Certified correlations of the spin-½ Heisenberg two-leg ladder with four-spin exchange

Each cell n ∈ ℤ has spins aₙ and bₙ of length ½ (ħ = 1), and

H = Σₙ [aₙ·aₙ₊₁ + bₙ·bₙ₊₁ + aₙ·bₙ + (aₙ·aₙ₊₁)(bₙ·bₙ₊₁)].

Bound the mean of O = bₙ·aₙ₊₂, averaged over n, in every ground state, and then other correlations.

Bounds, including those on probabilities, are rounded outwards (lower ones down, upper ones up). Widths and probabilities come from the printed bounds.

The spectrum of O runs from −0.75 to 0.25. A matrix-product state of bond dimension χ = 48 has energy at most U = −0.9491 per cell. A ground state of H is a trial state for H + tΣₙO, so if that operator's energy is at least L(t), then t⟨O⟩ ≥ L(t) − U.

For t = 1, that operator is the sum of the translates of

K = 0.75 a₂·a₃ + 0.25 a₃·a₄ + 0.25 b₁·b₂ + 0.75 b₂·b₃ + 0.5 a₂·b₂ + 0.5 a₃·b₃ + (a₂·a₃)(b₂·b₃) + 0.5 b₁·a₃ + 0.5 b₂·a₄.

The sectors of K begin at −1.1875 for total spin 0, −1.3941 for 1, −0.712 for 2 and 1.0625 for 3. So ⟨O⟩ ≥ (−1.395 + 0.9491)/1 ≥ −0.446.

For t = −0.5, take

K = 0.78 a₂·a₃ + 0.22 a₃·a₄ + 0.22 b₁·b₂ + 0.78 b₂·b₃ + 0.5 a₂·b₂ + 0.5 a₃·b₃ + (a₂·a₃)(b₂·b₃) − 0.25 b₁·a₃ − 0.25 b₂·a₄.

The sectors of K begin at −0.91804 for total spin 0, −0.914 for 1, −0.835 for 2 and 0.6875 for 3. So ⟨O⟩ ≤ (−0.919 + 0.9491)/(−0.5) ≤ −0.060.

Averaged over translations, any state's density matrix on the consecutive sites b₁, a₂, b₂, a₃, b₃, a₄, b₄, a₅, b₅, a₆ (written b₁…a₆) has equal marginals on its first and last eight spins. Minimizing the energy over all such matrices, at round values of t picked with hindsight from the optimization below, gives:

t | L(t) | ⟨O⟩
−1 | −0.902 | ≤ −0.047
−0.5 | −0.877 | ≤ −0.144
−0.2 | −0.9250 | ≤ −0.120
0.2 | −1.0212 | ≥ −0.361
0.5 | −1.115 | ≥ −0.332
1 | −1.310 | ≥ −0.361

With t optimized for each side, and shown rounded, the interval closes as follows. Each row rests on separate certificates, which are not printed. Widths are fractions of the operator's spectral range.

best cluster tried of each length, by L(0) | L(0) | best t (lower, upper) | ⟨O⟩ | width | time
a₁…a₃ | −1.046 | 1.57, −0.488 | −0.542 to −0.0007 | 54% | 0.07 s
b₁…a₄ | −1.006 | 0.69, −0.453 | −0.426 to −0.075 | 35% | 0.1 s
a₁…a₄ | −0.995 | 0.80, −0.424 | −0.419 to −0.112 | 31% | 0.1 s
a₁…b₄ | −0.995 | 0.80, −0.374 | −0.419 to −0.139 | 28% | 0.2 s
a₁…a₅ | −0.978 | 0.58, −0.379 | −0.349 to −0.147 | 20% | 0.4 s
b₁…a₆ | −0.969 | 0.44, −0.413 | −0.331 to −0.149 | 18% | 2 s

Without any U, b₁…a₆ allows −0.75 to 0.25; with U = −0.687 (χ = 1), −0.567 to 0.202; with U = −0.856 (χ = 2), −0.453 to 0.028; with U = −0.927 (χ = 4), −0.371 to −0.100; with U = −0.9459 (χ = 8), −0.337 to −0.141.

The same method bounds other means. The last two columns, from the density matrix that gives L(0) and from the trial state, are uncertified.

operator | spectral range | proved on b₁…a₆ | width | at L(0) | trial state
aₙ·aₙ₊₁ | 1 | −0.422 to −0.311 | 11% | −0.379 | −0.363
aₙ·bₙ | 1 | −0.464 to −0.246 | 22% | −0.354 | −0.360
(aₙ·aₙ₊₁)(bₙ·bₙ₊₁) | 0.75 | 0.067 to 0.215 | 20% | 0.143 | 0.136
bₙ·aₙ₊₁ | 1 | 0.179 to 0.249 | 7.0% | 0.230 | 0.226
bₙ·aₙ₊₂ | 1 | −0.331 to −0.149 | 18% | −0.241 | −0.213
aₙ·aₙ₊₂ | 1 | 0.124 to 0.242 | 12% | 0.203 | 0.187
bₙ·aₙ₊₃ | 1 | 0.095 to 0.235 | 14% | 0.191 | 0.154
aₙ·aₙ₊₃ | 1 | −0.349 to −0.083 | 27% | −0.213 | −0.164
bₙ·aₙ₊₄ | 1 | −0.331 to −0.050 | 28% | −0.241 | −0.138

These averages over n have consequences. The spins aₙ and aₙ₊₁ are entangled for at least some n, as −0.311 < −0.25, the limit for separable states, and form a singlet with mean probability 56.1 to 67.2%.